The total spin of the ground state of a Heisenberg magnet on an open ladder of three rungs

Site i has spin sᵢ and spin vector Sᵢ (ħ = 1). How large can the total spin of a ground state be, and how much does a larger spin cost?
  H = 3S₁·S₂ + S₁·S₃ + 2S₂·S₄ + S₃·S₄ + 2S₃·S₅ + S₄·S₆ + 3S₅·S₆, with all spins 1/2

First take 4a + 3b + 3c, where a = (1,2)(3,4)(5,6), b = (1,2)(3,5)(4,6), c = (1,3)(2,4)(5,6) are products of singlets (↑↓ − ↓↑)/√2. Between two of them, Sᵢ·Sⱼ is −3/4 or 3/4 times the overlap if their bonds link i to j in an odd or even number of steps, and otherwise 0. So
  ⟨a|H|a⟩ = (3/4)(−3 − 1 − 3) = −21/4
  ⟨a|b⟩ = 1/2, ⟨a|H|b⟩ = (3/8)(−3 − 1 − 2 − 1 − 3) = −15/4
  ⟨a|c⟩ = 1/2, ⟨a|H|c⟩ = (3/8)(−3 − 1 − 2 − 1 − 3) = −15/4
  ⟨b|H|b⟩ = (3/4)(−3 − 2 − 1) = −9/2
  ⟨b|c⟩ = 1/4, ⟨b|H|c⟩ = (3/16)(−3 − 1 − 2 − 1 − 2 − 1 − 3) = −39/16
  ⟨c|H|c⟩ = (3/4)(−1 − 2 − 3) = −9/2
and ⟨H⟩ = [16·(−21/4) + 24·(−15/4) + 24·(−15/4) + 9·(−9/2) + 18·(−39/16) + 9·(−9/2)]/[16 + 24·(1/2) + 24·(1/2) + 9 + 18·(1/4) + 9] = −6.222.

If the spins of two groups of sites add up to p ≥ q, the scalar product of their spin vectors is at least −q(p + 1). Two groups of sites whose spins add up to p and q have, at total spin S, a scalar product of at least [S(S+1) − p(p+1) − q(q+1)]/2. When a block's field μ equals one of its allowed values of S, S(S+1)/2 − μS is least there. A multiplet of spin 1 or more has a member with Σᵢ Sᵢᶻ ≥ 1. On it, write H as the sum of the left sides in
  (1/2)[S₁·S₂ − (S₁ + S₂)ᶻ] ≥ (1/2)[(2 − 2·(3/4))/2 − 1] = −3/8
  (1/2)[S₅·S₆ − (S₅ + S₆)ᶻ] ≥ −3/8
  (1/2)S₁·(S₂ + S₃) ≥ −(1/2)·(1/2)·2 = −1/2
  (3/2)S₂·(S₁ + S₄) ≥ −(3/2)·(1/2)·2 = −3/2
  (3/2)S₅·(S₃ + S₆) ≥ −3/2
  (1/2)S₆·(S₄ + S₅) ≥ −1/2
  (1/2)[(S₁ + S₄)·(S₂ + S₃) − (S₁ + S₂ + S₃ + S₄)ᶻ] ≥ (1/2)[(2 − 2·2)/2 − 1] = −1
  (1/2)[(S₃ + S₆)·(S₄ + S₅) − (S₃ + S₄ + S₅ + S₆)ᶻ] ≥ −1
  Σᵢ Sᵢᶻ ≥ 1
The shared terms add up: 1/2 + 1/2 + 3/2 + 1/2 = 3 for S₁·S₂; −1/2 − 1/2 + 1 = 0 for S₁ᶻ, S₂ᶻ, S₅ᶻ, S₆ᶻ, S₄ᶻ, S₃ᶻ; 1/2 + 3/2 + 1/2 + 1/2 = 3 for S₅·S₆; 1/2 + 1/2 = 1 for S₁·S₃, S₄·S₆, S₃·S₄; 3/2 + 1/2 = 2 for S₂·S₄, S₃·S₅. So its energy is at least −23/4 = −5.75.

Every ground state therefore has spin 0, and reaching spin 1 costs at least −23/4 + 3111/500 = 0.472. Numerically (uncertified) the two energies are −6.271 and −4.951, so that is 36% of the true cost.